A separable force with a repulsive part

(a) An s wave u(r), with u(0) = 0, has the energy ∫u′² − g(∫Au)² + h(∫Bu)², where A = e^(−r), B = e^(−4r), g = 4 and h = 48. Enclose its lowest energy E₀.
(b) As in (a), with g = 36.
(c) As in (a), with g = 60.

Bounds are rounded outwards (lower ones down, upper ones up), and the test's values are rounded towards 1. Gaps and percentages come from the rounded numbers as printed.

(a) Dropping both positive terms, E₀ ≥ −g∫A² = −4(1/2) = −2. To keep the kinetic energy, let [·, ·] be the form of the inverse of κ² − d²/dr², so that [e^(−ar), e^(−br)] = 1/((a + b)(a + κ)(b + κ)). By Cauchy–Schwarz, E₀ ≥ −κ² exactly when g([A, A] − [A, B]²/(1/h + [B, B])) ≤ 1.

Without the repulsion, κ = 5/12 passes, as g[A, A] = 4(72/289) = 288/289 ≤ 1. So E₀ ≥ −25/144.

At κ = 3/10, [A, A] = 50/169, [A, B] = 20/559 and [B, B] = 25/3698. The test gives 4(50/169 − (20/559)²/(2449/88752)) ≤ 0.9979, so E₀ ≥ −9/100.

At κ = 7/25, [A, A] = 625/2048, [A, B] = 125/3424 and [B, B] = 625/91592. The test gives 4(625/2048 − (125/3424)²/(15199/549552)) ≥ 1.027, so E₀ < −49/625.

So −0.0900 ≤ E₀ ≤ −0.0784, a gap of 13% of the binding energy. Numerically (uncertified) E₀ ≈ −0.08913. On the same scale the lower bounds −2.0000, −0.1737 and −0.0900 miss it by 2144%, 95% and 0.98%, and the upper by 12%.

(b) Dropping both positive terms, E₀ ≥ −g∫A² = −36(1/2) = −18.

Without the repulsion, κ = 7/2 passes, as g[A, A] = 36(2/81) = 8/9 ≤ 1. So E₀ ≥ −49/4.

At κ = 10/3, [A, A] = 9/338, [A, B] = 9/1430 and [B, B] = 9/3872. The test gives 36(9/338 − (9/1430)²/(269/11616)) ≤ 0.9, so E₀ ≥ −100/9.

At κ = 3, [A, A] = 1/32, [A, B] = 1/140 and [B, B] = 1/392. The test gives 36(1/32 − (1/140)²/(55/2352)) ≥ 1.046, so E₀ < −9.

So −11.12 ≤ E₀ ≤ −9.00, a gap of 22% of the binding energy. Numerically (uncertified) E₀ ≈ −9.582. On the same scale the lower bounds −18.00, −12.25 and −11.12 miss it by 88%, 28% and 16%, and the upper by 6.1%.

(c) Dropping both positive terms, E₀ ≥ −g∫A² = −60(1/2) = −30.

Without the repulsion, κ = 5 passes, as g[A, A] = 60(1/72) = 5/6 ≤ 1. So E₀ ≥ −25.

At κ = 9/2, [A, A] = 2/121, [A, B] = 4/935 and [B, B] = 1/578. The test gives 60(2/121 − (4/935)²/(313/13872)) ≤ 0.944, so E₀ ≥ −81/4.

At κ = 4, [A, A] = 1/50, [A, B] = 1/200 and [B, B] = 1/512. The test gives 60(1/50 − (1/200)²/(35/1536)) ≥ 1.13, so E₀ < −16.

So −20.3 ≤ E₀ ≤ −16.0, a gap of 23% of the binding energy. Numerically (uncertified) E₀ ≈ −18.80. On the same scale the lower bounds −30.0, −25.0 and −20.3 miss it by 60%, 33% and 8.0%, and the upper by 15%.